Temple and Schur bounds for Ni₃Fe as a cubane

Sites 1, 2, 3 are Ni²⁺ (s = 1); site 4 is Fe³⁺ (s = 5/2). H = Σ J Sᵢ·Sⱼ over 6 bonds (model values, cm⁻¹):
J = 10 on 1–4, 2–4
J = 8 on 3–4
J = −4 on 1–2, 1–3, 2–3
Bound E(S), the lowest energy of total spin S, and find the ground state's spin.

Bounds are rounded outwards (lower ones down, upper ones up), and the squared elements w and the terms of Schur's sum are rounded up. Errors and differences come from the printed numbers.

With S(…) summing spins, H is H₀ = −4 S₁·S₃ − 4 S(1,3)·S₂ + 10 S(1,2,3)·S₄ plus V = −2 S₃·S₄. If S(1,3) and S(1,2,3) have spins a and b, H₀ has Kambe's levels ε = −7 b(b+1) + 5 S(S+1) − 31.75. Also −2 S₃·S₄ ≥ −2×1×(5/2) = −5.

By Weyl, a sector's nth level is at least its nth ε − 5; ρ is this bound for n = 2. Its first Kambe state has ⟨H⟩ = η ≥ E, where each bond of V adds J × projection factors × the dot product of the groups it joins. V's squared elements w to other states follow from 6j symbols, and only nonzero ones are listed. Temple gives E ≥ η − Σw/(ρ − η) if η < ρ. The Schur complement gives E ≥ L if L < ρ and Σ w/(ε − 5 − L) ≤ η − L.

S = 1/2, 3 multiplets: (a, b) = (2, 3) at ε = −112, (1, 2) at −70, (2, 2) at −70.
  η = −112 − 2×(1/3)×(−10) = −316/3, between −105.33334 and −105.33333, and ρ = −75.
  To (1, 2) at −70: w = 2²×7/24 < 1.167
  To (2, 2) at −70: w = 2²×7/72 < 0.3889
  Temple: E ≥ −105.33334 − 1.5559/30.33333 ≥ −105.3847.
  Schur: L = −105.3846 works, as 1.167/30.3846 + 0.3889/30.3846 ≤ 0.03841 + 0.0128 = 0.05121 ≤ 0.05126.

S = 3/2, 6 multiplets: (a, b) = (2, 3) at ε = −97, (1, 2) at −55, (2, 2) at −55, (0, 1) at −27, …
  η = −97 − 2×(1/3)×(−17/2) = −274/3, between −91.333334 and −91.333333, and ρ = −60.
  To (1, 2) at −55: w = 2²×16/15 < 4.2667
  To (2, 2) at −55: w = 2²×16/45 < 1.4223
  Temple: E ≥ −91.333334 − 5.689/31.333333 ≥ −91.5149.
  Schur: L = −91.5139 works, as 4.2667/31.5139 + 1.4223/31.5139 ≤ 0.135392 + 0.045133 = 0.180525 ≤ 0.180566.

Diagonalization certifies −105.37459 ≤ E(1/2) ≤ −105.37458. Errors from that upper end, relative to η − E ≈ −105.33333 + 105.37458 = 0.04125, with Schur and Ritz keeping the lowest Kambe states exactly:
  Weyl: ≥ −117 (28183%)
  Temple: ≥ −105.3847 (25%)
  1 state: ≥ −105.3846 (24%), ≤ −105.33333 (100%)

For other spins Weyl gives E(5/2) ≥ −77 from (2, 3), E(7/2) ≥ −42 from (2, 3), E(9/2) ≥ 3 from (2, 3), and no less for the rest. So S = 1/2 is lowest, by between −91.5139 + 105.37458 = 13.86068 and −91.333333 + 105.37459 = 14.041257 cm⁻¹.